A particle in a convex heptagon

The vertices are A(0, 0), B(4, 0), C(7, 3), D(7, 4), E(6, 5), F(1, 5) and G(0, 3). Bound the lowest eigenvalue λ of the continuum −∇² with hard walls.

Bounds are rounded outwards (lower ones down, upper ones up), and mean energies are rounded up. Gaps and errors come from the printed bounds.

Each side has a linear function d that vanishes on it, and a point's distance from it is d/|∇d|.

side | function | length | value at (3, 3) | length/distance
AB | d₁ = y | 4 | 3 | 4/3
BC | d₂ = y + 4 − x | 3√2 | 4 | 3/2
CD | d₃ = 7 − x | 1 | 4 | 1/4
DE | d₄ = 11 − x − y | √2 | 5 | 2/5
EF | d₅ = 5 − y | 5 | 2 | 5/2
FG | d₆ = 2x + 3 − y | √5 | 6 | 5/6
GA | d₇ = x | 3 | 3 | 1

The area is S = 29, the perimeter P = 20.893, and the last column adds up to Q = 7.8167. As d₁ + d₅ = 5, the inradius is R ≤ 5/(1 + 1) ≤ 2.500. With j = 2.4048255… the first zero of J₀, the classical inequalities for convex regions give:

name | inequality | bound
Hersch | λ ≥ (π/2R)² | 0.3947
Makai | λ ≥ (πP/4S)² | 0.3201
Faber–Krahn | λ ≥ πj²/S | 0.6264
Pólya–Szegő | λ ≤ j²Q/2S | 0.7795
Pólya | λ ≤ (πP/2S)² | 1.281

Next, |∇ψ|² = (1/3)(∂xψ)² + (2/21)(∂xψ + 3∂yψ)² + (1/7)(2∂xψ − ∂yψ)². The longest chords in these directions are 7×(1, 0) (between G and C), (5/3)×(1, 3) (between B and (17/3, 5)) and (8/3)×(2, −1) (between F and (19/3, 7/3)). On a chord t×v, the squared derivative along v costs at least π²/t², so λ ≥ π²(1/147 + 6/175 + 9/448) ≥ 0.6037.

Barta's bound is the infimum of −∇²φ/φ for a positive φ. With φ = d₁^0.8 d₂^0.3 d₃^0.8 d₄^0.1 d₅^0.9 d₆^0.2 d₇^0.8 that ratio is

0.16/d₁² + 0.42/d₂² + 0.16/d₃² + 0.18/d₄² + 0.09/d₅² + 0.8/d₆² + 0.16/d₇² − 0.48/(d₁d₂) + 0.16/(d₁d₄) + 1.44/(d₁d₅) + 0.32/(d₁d₆) − 0.48/(d₂d₃) + 0.54/(d₂d₅) + 0.36/(d₂d₆) + 0.48/(d₂d₇) − 0.16/(d₃d₄) + 0.64/(d₃d₆) + 1.28/(d₃d₇) − 0.18/(d₄d₅) + 0.04/(d₄d₆) + 0.16/(d₄d₇) − 0.36/(d₅d₆) − 0.64/(d₆d₇).

Exact Bernstein coefficients on 16 triangles show it to be at least 0.487. At (3.2, 2.6), where d = (2.6, 3.4, 3.8, 5.2, 2.4, 6.8, 3.2), it is 0.4882. This bound is below Faber–Krahn's.

Crouzeix–Raviart elements prove λ₂ ≥ 1.45, so Temple's bound is mean − variance/(1.45 − mean). The trial states are d₁d₂d₃d₄d₅d₆d₇ times a polynomial. The mean energy and variance below belong to the polynomial that is best for Temple, and Rayleigh's upper bound has its own.

degree | terms | mean | variance | Temple | Rayleigh | gap/Rayleigh | time
0 | 1 | 0.7460 | 0.2185 | 0.4356 | 0.7460 | 42% | 9 ms
1 | 3 | 0.7448 | 0.187443 | 0.4789 | 0.7332 | 35% | 10 ms
2 | 6 | 0.7414 | 0.1536 | 0.5246 | 0.7121 | 26% | 10 ms
4 | 15 | 0.7361 | 0.1198 | 0.5682 | 0.7052 | 19% | 20 ms
6 | 28 | 0.7329 | 0.0976 | 0.5967 | 0.7029 | 15% | 30 ms
8 | 45 | 0.7302 | 0.0823 | 0.6158 | 0.70206 | 12% | 60 ms

Lehmann–Goerisch with 776 quintic finite-element functions gives 0.7014029 ≤ λ ≤ 0.7014045. Measured from the latter, Temple's error at degree 8 is about 130 times Rayleigh's. At G, with 153.4°, ψ grows as r^1.17, but these polynomials as r².